Anticommuting sets for the cluster model in a field on an infinite decorated chain of three sites per cell

Each site has a spin ½ with Pauli matrices X, Y, Z, and a string is a product of these. H is the sum of h over all shifts of the site numbers by multiples of 3. Enclose the ground-state energy per cell, e₀, for
  (a) h = −2Z₃X₄Z₅Z₈ − 4Z₁Z₄X₅Z₆ − 2Z₂X₃Z₄ − X₁ − 3X₂ − X₃
  (b) h = −Z₃X₄Z₅Z₈ − 4Z₁Z₄X₅Z₆ − 4Z₂X₃Z₄ − 3X₁ − 2X₂ − X₃
  (c) h = −2Z₃X₄Z₅Z₈ − 2Z₁Z₄X₅Z₆ − 3Z₂X₃Z₄ − 2X₁ − X₂ − 2X₃

Bounds are rounded outwards (lower ones down, upper ones up). Percentages come from the rounded numbers as printed.

(a) Giving each term its own lowest eigenvalue, e₀ ≥ −13. After averaging the state over shifts, a string and its shifts have the same mean. These terms anticommute:
  Z₃X₄Z₅Z₈ with X₃, X₅, X₈
  Z₁Z₄X₅Z₆ with X₁, X₄, X₆
  Z₂X₃Z₄ with X₂, X₄
A sum Σ aP of mutually anticommuting strings squares to Σ a², so it is at least −√(Σ a²). Splitting the terms into such groups,
  −X₁ − 4Z₁Z₄X₅Z₆ ≥ −√(1 + 16) = −√17
  −3X₂ − 2Z₂X₃Z₄ ≥ −√(9 + 4) = −√13
  −X₃ − 2Z₃X₄Z₅Z₈ ≥ −√(1 + 4) = −√5
and e₀ ≥ −√5 − √13 − √17 ≥ −9.9648.

Putting a = ⟨P⟩ gives Σ⟨P⟩² ≤ 1 on any such set. These inequalities can be added with weights, even where the sets overlap. The weighted sets
  1 × {Z₂X₃Z₄, X₂}
  1 × {Z₁Z₄X₅Z₆, X₁}
  1 × {Z₁Z₄X₅Z₆, X₆}
  1 × {Z₃X₄Z₅Z₈, X₅}
add up to ⟨Z₃X₄Z₅Z₈⟩² + 2⟨Z₁Z₄X₅Z₆⟩² + ⟨Z₂X₃Z₄⟩² + ⟨X₁⟩² + 2⟨X₂⟩² + ⟨X₃⟩² ≤ 4. By Cauchy–Schwarz, with each squared coupling divided by its coefficient in that sum,
  ⟨h⟩² ≤ 4·(4 + 16/2 + 4 + 1 + 9/2 + 1) = 90,
so e₀ ≥ −3√10 ≥ −9.4869.

For an upper bound, start from the uniform mixture with Z₂X₃Z₄ = Z₁Z₄X₅Z₆ = Z₃X₄Z₅Z₈ = 1, repeated every three sites. With c = cos θ and s = sin θ, U = exp(iθG/2) has U†PU = cP + i·sPG if P anticommutes with G. Apply U, with all its repeats, in turn for
  G = Y₂X₃Z₄, c₁ = 15/17, s₁ = −8/17
  G = Z₁Z₄X₅Y₆, c₂ = 40/41, s₂ = −9/41
Only products of the fixed strings have nonzero means in the starting state, so ⟨Z₃X₄Z₅Z₈⟩ = c₁²c₂ = 9000/11849, ⟨Z₁Z₄X₅Z₆⟩ = c₂ = 40/41, ⟨Z₂X₃Z₄⟩ = c₁ = 15/17, ⟨X₁⟩ = 0, ⟨X₂⟩ = −s₁ = 8/17, ⟨X₃⟩ = −s₂ = 9/41. This gives ⟨h⟩ = −2·(9000/11849) − 4·(40/41) − 2·(15/17) − 3·(8/17) − 9/41 ≤ −8.8175.

Hence −9.4869 ≤ e₀ ≤ −8.8175, a gap of 7.6% of the trial energy's depth below the spectrum's mean (at 0). A ring of 12 sites gives −8.893 (uncertified).

(b) Term by term, e₀ ≥ −15. Grouping the terms,
  −3X₁ − 4Z₁Z₄X₅Z₆ ≥ −√(9 + 16) = −5
  −2X₂ − 4Z₂X₃Z₄ ≥ −√(4 + 16) = −2√5
  −X₃ − Z₃X₄Z₅Z₈ ≥ −√(1 + 1) = −√2
and e₀ ≥ −5 − √2 − 2√5 ≥ −10.8864.

The weighted sets
  6 × {Z₂X₃Z₄, X₂}
  2 × {Z₂X₃Z₄, X₄}
  7 × {Z₁Z₄X₅Z₆, X₁}
  1 × {Z₁Z₄X₅Z₆, X₆}
  2 × {Z₃X₄Z₅Z₈, X₃}
add up to 2⟨Z₃X₄Z₅Z₈⟩² + 8⟨Z₁Z₄X₅Z₆⟩² + 8⟨Z₂X₃Z₄⟩² + 9⟨X₁⟩² + 6⟨X₂⟩² + 3⟨X₃⟩² ≤ 18. By Cauchy–Schwarz,
  ⟨h⟩² ≤ 18·(1/2 + 16/8 + 16/8 + 9/9 + 4/6 + 1/3) = 117,
so e₀ ≥ −3√13 ≥ −10.8167.

For an upper bound, start from the uniform mixture with Z₂X₃Z₄ = Z₁Z₄X₅Z₆ = Z₃X₄Z₅Z₈ = 1, repeated every three sites. Apply U, with all its repeats, in turn for
  G = Z₂X₃Y₄, c₁ = 24/25, s₁ = −7/25
  G = Y₂X₃Z₄, c₂ = 24/25, s₂ = −7/25
Then ⟨Z₃X₄Z₅Z₈⟩ = c₂² = 576/625, ⟨Z₁Z₄X₅Z₆⟩ = c₁² = 576/625, ⟨Z₂X₃Z₄⟩ = c₁c₂ = 576/625, ⟨X₁⟩ = −s₁c₂ = 168/625, ⟨X₂⟩ = −c₁s₂ = 168/625, ⟨X₃⟩ = 0. This gives ⟨h⟩ = −576/625 − 4·(576/625) − 4·(576/625) − 3·(168/625) − 2·(168/625) = −9.6384.

Hence −10.8167 ≤ e₀ ≤ −9.6384, a gap of 12% of the trial energy's depth below the spectrum's mean (at 0). A ring of 12 sites gives −9.834.

(c) Term by term, e₀ ≥ −12. Grouping the terms,
  −2X₄ − 3Z₂X₃Z₄ ≥ −√(4 + 9) = −√13
  −X₅ − 2Z₃X₄Z₅Z₈ ≥ −√(1 + 4) = −√5
  −2X₆ − 2Z₁Z₄X₅Z₆ ≥ −√(4 + 4) = −2√2
and e₀ ≥ −2√2 − √5 − √13 ≥ −8.6701.

The weighted sets
  2 × {Z₂X₃Z₄, X₂}
  2 × {Z₂X₃Z₄, X₄}
  2 × {Z₁Z₄X₅Z₆, X₁}
  1 × {Z₁Z₄X₅Z₆, X₆}
  3 × {Z₃X₄Z₅Z₈, X₃}
add up to 3⟨Z₃X₄Z₅Z₈⟩² + 3⟨Z₁Z₄X₅Z₆⟩² + 4⟨Z₂X₃Z₄⟩² + 4⟨X₁⟩² + 2⟨X₂⟩² + 4⟨X₃⟩² ≤ 10. By Cauchy–Schwarz,
  ⟨h⟩² ≤ 10·(4/3 + 4/3 + 9/4 + 4/4 + 1/2 + 4/4) = 445/6,
so e₀ ≥ −8.6121.

For an upper bound, start from the uniform mixture with Z₂X₃Z₄ = Z₁Z₄X₅Z₆ = Z₃X₄Z₅Z₈ = 1, repeated every three sites. Apply U, with all its repeats, in turn for
  G = Z₁Z₄X₅Y₆, c₁ = 15/17, s₁ = −8/17
  G = Z₂X₃Y₄, c₂ = 24/25, s₂ = −7/25
Then ⟨Z₃X₄Z₅Z₈⟩ = c₁ = 15/17, ⟨Z₁Z₄X₅Z₆⟩ = c₁c₂² = 1728/2125, ⟨Z₂X₃Z₄⟩ = c₂ = 24/25, ⟨X₁⟩ = −s₂ = 7/25, ⟨X₂⟩ = 0, ⟨X₃⟩ = −s₁ = 8/17. This gives ⟨h⟩ = −2·(15/17) − 2·(1728/2125) − 3·(24/25) − 2·(7/25) − 2·(8/17) ≤ −7.7722.

Hence −8.6121 ≤ e₀ ≤ −7.7722, a gap of 11% of the trial energy's depth below the spectrum's mean (at 0). A ring of 12 sites gives −7.877.